Ranking 4 shapes of H₆⁵⁺

Shape I: Sites 1–6 are fixed at (0,1,1), (1,0,1), (1,1,1), (2,1,0), (2,1,1) and (3,1,1), in units of 2.8.
Shape II: Sites 1–6 are fixed at (0,0,1), (0,1,1), (0,2,0), (0,2,1), (1,2,1) and (2,2,1), in units of 2.8.
Shape III: Sites 1–6 are fixed at (0,0,1), (1,0,0), (1,0,1), (1,1,0), (1,1,1) and (2,1,1), in units of 2.8.
Shape IV: Sites 1–6 are fixed at (0,0,1), (0,1,1), (1,0,0), (1,1,0), (1,1,1) and (2,1,1), in units of 2.8.
Each site holds a proton. An electron in ℝ³ has H = −½Δ − Σ Zᵢ/rᵢ in atomic units, Zᵢ being the 6 charges and rᵢ its distances to them. How do I, II, III and IV rank by the ground energy E, and by E + U with the nuclear repulsion U?

Bounds are rounded outwards (lower ones down, upper ones up). Differences and the percentage come from the printed bounds.

First, each one's point group, its repulsion, and the upper bound from an atomic orbital exp(−Zᵢrᵢ) on the best site:
I (C₂): U = 5/2.8 + 4/√15.68 + 1/√23.52 + 2/5.6 + 2/√39.2 + 1/8.4 is in [3.7976, 3.7977]. Site 3 feels the potential 3/2.8 + 1/3.96 + 1/5.6 ≈ 1.50, and gives E ≤ −1.98.
II (Cs): U = 5/2.8 + 3/√15.68 + 2/5.6 + 4/√39.2 + 1/√62.72 is in [3.6656, 3.6657]. Site 4 feels the potential 3/2.8 + 2/5.6 ≈ 1.43, and gives E ≤ −1.91.
III (C₂): U = 6/2.8 + 6/√15.68 + 2/√23.52 + 1/√39.2 is in [4.2301, 4.2302]. Site 3 feels the potential 3/2.8 + 2/3.96 ≈ 1.58, and gives E ≤ −2.06.
IV (C₁): U = 5/2.8 + 5/√15.68 + 3/√23.52 + 1/5.6 + 1/√39.2 is in [4.0052, 4.0053]. Site 5 feels the potential 3/2.8 + 2/3.96 ≈ 1.58, and gives E ≤ −2.06.

By Lieb's monotonicity theorem, E can't fall if none of the 15 distances shrinks.
E(III) ≤ E(I): going from one to the other stretches R₁₄ from 4.85 to 6.26, R₁₅ from 3.96 to 5.6, R₁₆ from 6.26 to 8.4, R₂₄ from 2.8 to 4.85, R₂₆ from 4.85 to 6.26 and R₃₆ from 3.96 to 5.6.
E(III) ≤ E(II): sending III's sites 1–6 to II's 1, 6, 2, 5, 4, 3 stretches R₁₂ from 3.96 to 7.92, R₁₄ from 4.85 to 6.26, R₁₅ from 3.96 to 5.6, R₂₃ from 2.8 to 6.26, R₂₅ from 3.96 to 5.6 and R₂₆ from 4.85 to 6.26.
E(III) ≤ E(IV): sending III's sites 1–6 to IV's 1, 3, 2, 4, 5, 6 stretches R₂₃ from 2.8 to 4.85 and R₃₆ from 3.96 to 5.6.

Write E = −k²/2. Relative to −½Δ + k²/2, each k/rᵢ has the eigenvalue 1/n on the nth shell of Sturmians (hydrogen orbitals with exponent k) about its site. Raising these to 1/(N+1) past shell N can only strengthen the attraction, and dropping them only weaken it, so finite matrices enclose E (Birman–Schwinger). The table has these enclosures, and how many of the 6 pairs they order.
N | I | II | III | IV | by E | by E+U | time
2 | [−3.58, −1.13] | [−3.58, −1.12] | [−3.58, −1.25] | [−3.58, −1.17] | 0 | 0 | 70 ms
4 | [−2.30, −1.74] | [−2.29, −1.68] | [−2.38, −1.98] | [−2.32, −1.86] | 0 | 0 | 80 ms
6 | [−2.15, −2.01] | [−2.11, −1.92] | [−2.287, −2.226] | [−2.200, −2.125] | 4 | 5 | 0.2 s
8 | [−2.122, −2.077] | [−2.075, −2.026] | [−2.273, −2.248] | [−2.182, −2.153] | 6 | 6 | 1.2 s

With the best bounds above, the differences in E are IV − III in [0.066, 0.120], I − IV in [0.031, 0.105] and II − I in [0.002, 0.096]. So III < IV < I < II. The widest enclosure is 28% of the least difference between III and II, 0.173. The differences in E + U are I − II in [0.035, 0.131], IV − I in [0.102, 0.177] and III − IV in [0.104, 0.159]. So II < I < IV < III.